Which solvable potential comes closest to a charge screened by a Gaussian cloud?

In the continuum in three dimensions, H = −½∇² + V(r) in atomic units, with V(r) = −erfc(0.005r)/r. With n radial nodes, bound the levels (n = 2, ℓ = 1), (n = 0, ℓ = 4), (n = 3, ℓ = 0) and (n = 0, ℓ = 6) by pointwise comparison with solvable potentials. Errors, in brackets, are relative to the binding energy.

Bounds are rounded outwards (lower ones down, upper ones up). Errors and the gap come from the printed numbers.

Let U be V plus the centrifugal term. If U − W ≥ c everywhere, min–max puts each level above c plus W's level, and U − W ≤ c puts it below. Each c is proved in interval arithmetic, for rounded parameters. Only some of the forms tried are listed. On each side the last is the best, leaving aside any that barely improves on a simpler one. Errors are measured from the middle of the node count's interval.

For n = 2, ℓ = 1, U = −erfc(0.005r)/r + 1/r², and a validated node count gives −0.0256362 < E < −0.0256361.
- The Coulomb form, W = ½[s(s − 1)/r² − b/r], has the level ½[−b²/(2n + 2s)²]. With s = 2 and b = 2: W = 1/r² − 1/r and U − W ≥ 0, tightest at r = ∞. Adding ½[−(2/8)²] ≈ −0.03125 gives E ≥ −0.0313 (22%).
- Kratzer, with s = 1.87 and b = 1.87: W = 0.81345/r² − 0.935/r and U − W ≥ −0.00003, tightest at r ≈ 5.7 and ∞. Adding ½[−(1.87/7.74)²] ≈ −0.02919 gives E ≥ −0.0293 (14%).
- The Eckart form, W = ½[s(s − 1)α²/sinh²(αr) − bα coth(αr)], has the level ½[−b²/(2n + 2s)² − α²(n + s)²] if b > 2α(n + s)². With α = 0.006, s = 2 and b = 2.01: W = 0.000036/sinh²(0.006r) − 0.00603 coth(0.006r) and U − W ≥ 0.00603, tightest at r = ∞. Adding ½[−(2.01/8)² − 0.024²] ≈ −0.031851 gives E ≥ −0.02583 (0.76%).
- Coulomb, with s = 2 and b = 2: W = 1/r² − 1/r and U − W ≤ 0.0056419, tightest at r = 0. Adding ½[−(2/8)²] ≈ −0.0312500 gives E ≤ −0.025608 (0.11%).
- From above, the search found no gain from moving s away from 2 in the Coulomb form.
The gap is 0.87%. This is how far the two best curves lie from U:
r | 2.9 | 12 | 24 | 31 | 39
probability inside r | 2% | 15% | 51% | 86% | 98%
Eckart, below | 0.001383 | 0.000178 | 0.000094 | 0.000113 | 0.000150
Coulomb, above | 4×10⁻⁷ | 0.000007 | 0.000027 | 0.000045 | 0.000071

For n = 0, ℓ = 4, U = −erfc(0.005r)/r + 10/r², and a validated node count gives −0.01439666 < E < −0.01439665.
- Eckart, with α = 0.0063, s = 5 and b = 2.01: W = 0.0003969/sinh²(0.0063r) − 0.0063315 coth(0.0063r) and U − W ≥ 0.00627, tightest at r ≈ 21. Adding ½[−(2.01/10)² − 0.0315²] ≈ −0.0206966 gives E ≥ −0.014427 (0.21%).
- Coulomb, with s = 5 and b = 2: W = 10/r² − 1/r and U − W ≤ 0.0056419, tightest at r = 0. Adding ½[−(2/10)²] ≈ −0.0200000 gives E ≤ −0.014358 (0.27%).
- Eckart, with α = 0.0038, s = 5.01 and b = 2.01: W = 0.000145050522/sinh²(0.0038r) − 0.003819 coth(0.0038r) and U − W ≤ 0.00590997, tightest at r ≈ 27. Adding ½[−(2.01/10.02)² − 0.019038²] ≈ −0.02030116 gives E ≤ −0.0143911 (0.039%).

For n = 3, ℓ = 0, U = −erfc(0.005r)/r, and a validated node count gives −0.02563840 < E < −0.02563839.
- Coulomb, with s = 1 and b = 2: W = −1/r and U − W ≥ 0, tightest at r = ∞. Adding ½[−(2/8)²] ≈ −0.03125 gives E ≥ −0.0313 (22%).
- Kratzer, with s = 0.96 and b = 1.96: W = −0.0192/r² − 0.98/r and U − W ≥ 0, tightest at r ≈ 1.9 and ∞. Adding ½[−(1.96/7.92)²] ≈ −0.03062 gives E ≥ −0.0307 (20%).
- Eckart, with α = 0.006, s = 1 and b = 2.01: W = −0.00603 coth(0.006r) and U − W ≥ 0.00603, tightest at r = ∞. Adding ½[−(2.01/8)² − 0.024²] ≈ −0.031851 gives E ≥ −0.02583 (0.75%).
- Coulomb, with s = 1 and b = 2: W = −1/r and U − W ≤ 0.0056419, tightest at r = 0. Adding ½[−(2/8)²] ≈ −0.0312500 gives E ≤ −0.025608 (0.12%).
- Eckart, with α = 0.0026, s = 1 and b = 2: W = −0.0026 coth(0.0026r) and U − W ≤ 0.005669, tightest at r ≈ 24. Adding ½[−(2/8)² − 0.0104²] ≈ −0.03130408 gives E ≤ −0.0256350 (0.013%).

For n = 0, ℓ = 6, U = −erfc(0.005r)/r + 21/r², and a validated node count gives −0.00469864 < E < −0.00469863.
- Eckart, with α = 0.0072, s = 7 and b = 2.06: W = 0.00108864/sinh²(0.0072r) − 0.007416 coth(0.0072r) and U − W ≥ 0.0073622, tightest at r ≈ 49. Adding ½[−(2.06/14)² − 0.0504²] ≈ −0.0120956 gives E ≥ −0.004734 (0.75%).
- Coulomb, with s = 7 and b = 1.98: W = 21/r² − 0.99/r and U − W ≤ 0.0053271, tightest at r ≈ 48. Adding ½[−(1.98/14)²] ≈ −0.0100010 gives E ≤ −0.004673 (0.55%).
- Eckart, with α = 0.0051, s = 7.04 and b = 2.04: W = 0.000552993408/sinh²(0.0051r) − 0.005202 coth(0.0051r) and U − W ≤ 0.0064464, tightest at r ≈ 63. Adding ½[−(2.04/14.08)² − 0.035904²] ≈ −0.01114058 gives E ≤ −0.0046941 (0.097%).

By these comparisons, the step from (n = 3, ℓ = 0) up to (n = 2, ℓ = 1) is between −0.00020 and 0.00023, which leaves their order open.